Sobolev-type inequalities for a linear-plus-quadratic potential on the half-line

(a) A particle on the half-line x > 0, with ψ(0) = 0, has H = −d²/dx² + V with V = x²/4 + 4x (ħ²/2m = 1). E₀ is its lowest energy. Bound E₀ from below by integrals over the classically allowed region.
(b) As in (a), with V = 4x² + 4x.
(c) As in (a), with V = 9x² + 4x.

Bounds are rounded outwards (lower ones down, upper ones up), and integrals are rounded up. Gaps and percentages come from the rounded numbers as printed.

(a) Writing ψ = xf(x) makes f a radial function in 3 dimensions, with ∇²f = f″ + 2f′/x and weight x².

On the line, a well −v binds with energy at most κ², where κ^(2p − 1) = Cₚ∫vᵖ, C₁ = 1/2, C₂ = 3/16 and C₃ = 5/36 (Keller's sharp form of Sobolev's inequality). In the variable ln x, H ≥ μ says that the well x²(μ − V) binds with κ ≤ 1/2. V increases, so for μ = V(R) it is enough that Cₚ∫x^(2p − 1)(μ − V)ᵖ dx over (0, R) is at most (1/2)^(2p − 1).

With x = Rs, μ − V = a(1 − s²) + b(1 − s), where a = R²/4 and b = 4R. Let Iₚ = ∫x^(2p − 1)(μ − V)ᵖ over (0, R).

I₁ = R²(a/4 + b/6) = R⁴/16 + 2R³/3. At R = 1.1, with each term rounded up, that is at most 0.0916 + 0.8874 = 0.979, within the allowed 1, so E₀ ≥ (1/4)·1.1² + 4·1.1 = 1881/400 > 4.702.

I₂ = R⁴(a²/24 + 11ab/210 + b²/60) = R⁸/384 + 11R⁷/210 + 4R⁶/15. At R = 1.1, with each term rounded up, that is at most 0.0056 + 0.1021 + 0.4725 = 0.5802, within the allowed 2/3, so E₀ ≥ (1/4)·1.1² + 4·1.1 = 1881/400 > 4.702.

I₃ = R⁶(a³/120 + 71a²b/4620 + ab²/105 + b³/504) = R¹²/7680 + 71R¹¹/18480 + 4R¹⁰/105 + 8R⁹/63. At R = 1, with each term rounded up, that is at most 0.0002 + 0.0039 + 0.0381 + 0.127 = 0.1692, within the allowed 9/40, so E₀ ≥ 1/4 + 4 = 17/4 = 4.25.

Upper bound. The mean energy of any trial state is at least E₀. The state f = e^(−a²x²/2) has ⟨xⁿ⁺²⟩/⟨xⁿ⟩ = (n + 3)/(2a²) and ⟨x⟩ = 2/(√π·a), and kinetic energy 3a²/2. So ⟨H⟩ = 3a²/2 + 3/(8a²) + 8/(√π·a), which has a minimum near a = 1.20, and a = 5/4 gives E₀ ≤ 75/32 + 6/25 + 32/(5√π) < 6.195.

So 4.702 ≤ E₀ ≤ 6.195, a gap of 24% of the zero-point energy. Numerically (uncertified) E₀ ≈ 6.1678. On the same scale the lower bounds 4.702, 4.702 and 4.250 miss it by 24%, 24% and 31%, and the upper by 0.44%.

(b) With x = Rs, μ − V = a(1 − s²) + b(1 − s), where a = 4R² and b = 4R.

I₁ = R²(a/4 + b/6) = R⁴ + 2R³/3. At R = 0.85, with each term rounded up, that is at most 0.5221 + 0.4095 = 0.9316, within the allowed 1, so E₀ ≥ 4·0.85² + 4·0.85 = 629/100 = 6.29.

I₂ = R⁴(a²/24 + 11ab/210 + b²/60) = 2R⁸/3 + 88R⁷/105 + 4R⁶/15. At R = 0.85, with each term rounded up, that is at most 0.1817 + 0.2687 + 0.1006 = 0.551, within the allowed 2/3, so E₀ ≥ 4·0.85² + 4·0.85 = 629/100 = 6.29.

I₃ = R⁶(a³/120 + 71a²b/4620 + ab²/105 + b³/504) = 8R¹²/15 + 1136R¹¹/1155 + 64R¹⁰/105 + 8R⁹/63. At R = 0.8, with each term rounded up, that is at most 0.0367 + 0.0845 + 0.0655 + 0.0171 = 0.2038, within the allowed 9/40, so E₀ ≥ 4·0.8² + 4·0.8 = 144/25 = 5.76.

Upper bound. The state f = e^(−a²x²/2) has ⟨xⁿ⁺²⟩/⟨xⁿ⟩ = (n + 3)/(2a²) and ⟨x⟩ = 2/(√π·a), and kinetic energy 3a²/2. So ⟨H⟩ = 3a²/2 + 6/a² + 8/(√π·a), which has a minimum near a = 1.59, and a = 8/5 gives E₀ ≤ 96/25 + 75/32 + 5/√π = 4947/800 + 5/√π < 9.005.

So 6.290 ≤ E₀ ≤ 9.005, a gap of 30% of the zero-point energy. Numerically (uncertified) E₀ ≈ 9.0000. On the same scale the lower bounds 6.290, 6.290 and 5.760 miss it by 30%, 30% and 36%, and the upper by 0.056%.

(c) With x = Rs, μ − V = a(1 − s²) + b(1 − s), where a = 9R² and b = 4R.

I₁ = R²(a/4 + b/6) = 9R⁴/4 + 2R³/3. At R = 0.75, with each term rounded up, that is at most 0.712 + 0.2813 = 0.9933, within the allowed 1, so E₀ ≥ 9·0.75² + 4·0.75 = 129/16 > 8.062.

I₂ = R⁴(a²/24 + 11ab/210 + b²/60) = 27R⁸/8 + 66R⁷/35 + 4R⁶/15. At R = 0.75, with each term rounded up, that is at most 0.3379 + 0.2518 + 0.0475 = 0.6372, within the allowed 2/3, so E₀ ≥ 9·0.75² + 4·0.75 = 129/16 > 8.062.

I₃ = R⁶(a³/120 + 71a²b/4620 + ab²/105 + b³/504) = 243R¹²/40 + 1917R¹¹/385 + 48R¹⁰/35 + 8R⁹/63. At R = 0.69, with each term rounded up, that is at most 0.0708 + 0.0841 + 0.0336 + 0.0046 = 0.1931, within the allowed 9/40, so E₀ ≥ 9·0.69² + 4·0.69 = 70449/10000 > 7.044.

Upper bound. The state f = e^(−a²x²/2) has ⟨xⁿ⁺²⟩/⟨xⁿ⟩ = (n + 3)/(2a²) and ⟨x⟩ = 2/(√π·a), and kinetic energy 3a²/2. So ⟨H⟩ = 3a²/2 + 27/(2a²) + 8/(√π·a), which has a minimum near a = 1.85, and a = 9/5 gives E₀ ≤ 243/50 + 25/6 + 40/(9√π) < 11.535.

So 8.062 ≤ E₀ ≤ 11.535, a gap of 30% of the zero-point energy. Numerically (uncertified) E₀ ≈ 11.5157. On the same scale the lower bounds 8.062, 8.062 and 7.044 miss it by 30%, 30% and 39%, and the upper by 0.17%.